Moment hierarchy for the spin-1/2 anisotropic XY model on the square-octagon lattice, J = (1, 1), η = 0.5

Spins 1/2 with Pauli matrices X, Y, Z sit on the infinite square-octagon lattice (4.8²). Its 2D cell has four sites (A1 to A4), and A4(0,−1) is A4 shifted by (0,−1) cells. Each cell's six bonds form two symmetry classes:
class 1, J₁ = 1: A1–A2, A1–A3, A2–A4, A3–A4 (making squares)
class 2, J₂ = 1: A1–A4(0,−1), A2–A3(1,0) (making dimers)
H = Σ J (XᵢXⱼ + η YᵢYⱼ) counts each bond once, with η = 0.5. Bound the ground-state energy per site, e.

Bounds and proved ranges are rounded outwards (lower ends down, upper ends up). Gaps and percentages come from the printed numbers.

Let x₁, x₂ be the means of ⟨XX⟩ over each class and y₁, y₂ those of ⟨YY⟩ over each class. Then e = x₁ + 0.5 x₂ + 0.5 y₁ + 0.25 y₂. One bond splits into blocks with ZZ = −1 and 1, with levels −1.5, 1.5, −0.5, 0.5. Term by term, e ≥ −(3/2) × 1.5 = −2.2500.

Any state bounds e from above. These repeat a unit along the given cell vectors, perhaps with commuting or disjoint gates on top, so that interval arithmetic can evaluate them on the infinite lattice.
optimized unit | repeated by | e ≤
eight unentangled spins | (1,1) (1,−1) | −1.5 + 10⁻⁶
eight spins with 12 commuting gates exp(−iθSᶻSᶻ), one a bond, in local axes | (1,1) (1,−1) | −1.5458
one 16-site cluster | (2,0) (0,2) | −1.5400
one 16-site cluster joined by three 4-site gates | (2,0) (0,2) | −1.5478

The matrix ⟨P†Q⟩ over any list of operators is positive semidefinite in every state. A ground state averaged over symmetries keeps its energy, so entries can be equated under translations and 8 point operations, and many vanish or coincide by spin symmetries and time reversal. Optimizing over the remaining entries, or moments, is a semidefinite program, whose dual certificate is verified in interval arithmetic. The list is centred on A1, with 1 included, and reach is the sum of an operator's sites' distances from the centre, in bonds. For example, with A1, A2, A4(0,−1), A3 as sites 0 to 3, the matrix's real part includes
P \ Q | X₀ | X₁ | X₂ | iZ₀Y₂ | iZ₀Y₃
X₀ | 1 | x₁ | x₂ | y₂ | y₁
X₁ | x₁ | 1 | ⟨X₁X₂⟩ | 0 | 0
X₂ | x₂ | ⟨X₁X₂⟩ | 1 | −⟨Z₀Z₂⟩ | 0
iZ₀Y₂ | y₂ | 0 | −⟨Z₀Z₂⟩ | 1 | ⟨Y₂Y₃⟩
iZ₀Y₃ | y₁ | 0 | 0 | ⟨Y₂Y₃⟩ | 1

rung | operators added (how many) | moments | e ≥ | relative gap to −1.5478 | uncertified x₁, x₂, y₁, y₂ | seconds
1 | X, Y, Z to reach 1 (12); H's own bond strings to reach 1 (6) | 12 | −1.6771 | 8.4% | −0.89, −0.89, −0.45, −0.45 | <0.1
2 | X, Y, Z to reach 4 (84); H's own bond strings to reach 5 (36) | 213 | −1.6771 | 8.4% | −0.89, −0.89, −0.45, −0.45 | <0.1
3 | other Pauli strings on bonds to reach 3 (63) | 380 | −1.5606 | 0.83% | −0.96, −0.95, −0.17, −0.16 | 0.2
4 | products of spins two steps apart to reach 2 (72) | 764 | −1.5556 | 0.50% | −0.96, −0.96, −0.16, −0.16 | 0.4
5 | three-spin products to reach 2 (81) | 1193 | −1.5517 | 0.25% | −0.96, −0.96, −0.15, −0.14 | 0.9
6 | H's own bond strings to reach 13 (198); other Pauli strings on bonds to reach 7 (231); products of spins two steps apart to reach 4 (180); three-spin products to reach 5 (351) | 6988 | −1.5488 | 0.065% | −0.97, −0.96, −0.14, −0.13 | 88
Three-spin products live on connected triples.

Starting from rung 5's −1.5517, each group of operators is either dropped or extended by one shell, and the extensions' gains were used to choose rung 6:
operators | e ≥ if dropped | next reach (how many) | moments | e ≥ if extended
X, Y, Z | −1.5530 | 5 (123) | 1661 | −1.5516
H's own bond strings | −1.5533 | 7 (66) | 1461 | −1.5508
other Pauli strings on bonds | −1.5530 | 5 (126) | 1686 | −1.5513
products of spins two steps apart | −1.5527 | 4 (180) | 2222 | −1.5509
three-spin products | −1.5556 | 3 (243) | 1523 | −1.5502
Dropping three-spin products costs most, 0.0039 or 100% of that rung's gap. Of the extensions that were run, that of three-spin products gains most, 0.0015 or 38% of that rung's gap. Adding other Pauli strings on bonds gained 0.1165 at first, but only 0.0013 of that is lost by dropping them now.

Rung 6 raises the −2.2500 found by hand to −1.5488, with a separate certificate that isn't printed. So −1.5488 ≤ e ≤ −1.5478. Diagonalizing 16 sites with periods (2,0) (0,2) gives an uncertified −1.5482. Minimizing and maximizing a mean under rung 5 and e ≤ −1.5478 bounds it too.
symmetry-averaged mean | rung 6, uncertified | best trial state | proved range
x₁ | −0.965 | −0.967 | −0.980 to −0.933
x₂ | −0.964 | −0.966 | −0.982 to −0.924
y₁ | −0.138 | −0.132 | not run
y₂ | −0.132 | −0.126 | −0.213 to −0.077
XX on A1–A4 (2 steps) | 0.949 | not run | 0.904 to 0.970
XX on A1–A2(−1,0) (2 steps) | 0.948 | not run | 0.901 to 0.969
XX on A1–A1(1,0) (3 steps) | −0.947 | not run | −0.972 to −0.893
XX on A1–A1(0,1) (3 steps) | −0.947 | not run | not run
XX on A1–A4(1,−1) (4 steps) | 0.947 | not run | not run

At other values of η, rung 5 and a state with commuting gates, its repeating unit and angles chosen afresh for each row, give these bounds, beside the rung's uncertified means:
η | e ≥ | e ≤ | relative gap | x₁ | x₂ | y₁ | y₂ | XX on A1–A4
−0.1 | −1.5019 | −1.5018 | 0.0067% | −1.00 | −1.00 | 0.03 | 0.03 | 1.00
0.1 | −1.5019 | −1.5018 | 0.0067% | −1.00 | −1.00 | −0.03 | −0.03 | 1.00
0.3 | −1.5176 | −1.5167 | 0.059% | −0.99 | −0.99 | −0.08 | −0.08 | 0.98
0.7 | −1.6095 | −1.5879 | 1.4% | −0.91 | −0.90 | −0.25 | −0.23 | 0.87
0.9 | −1.7004 | −1.6416 | 3.6% | −0.79 | −0.77 | −0.40 | −0.37 | 0.71
1.3 | −2.1273 | −2.0869 | 1.9% | −0.29 | −0.26 | −0.88 | −0.87 | 0.14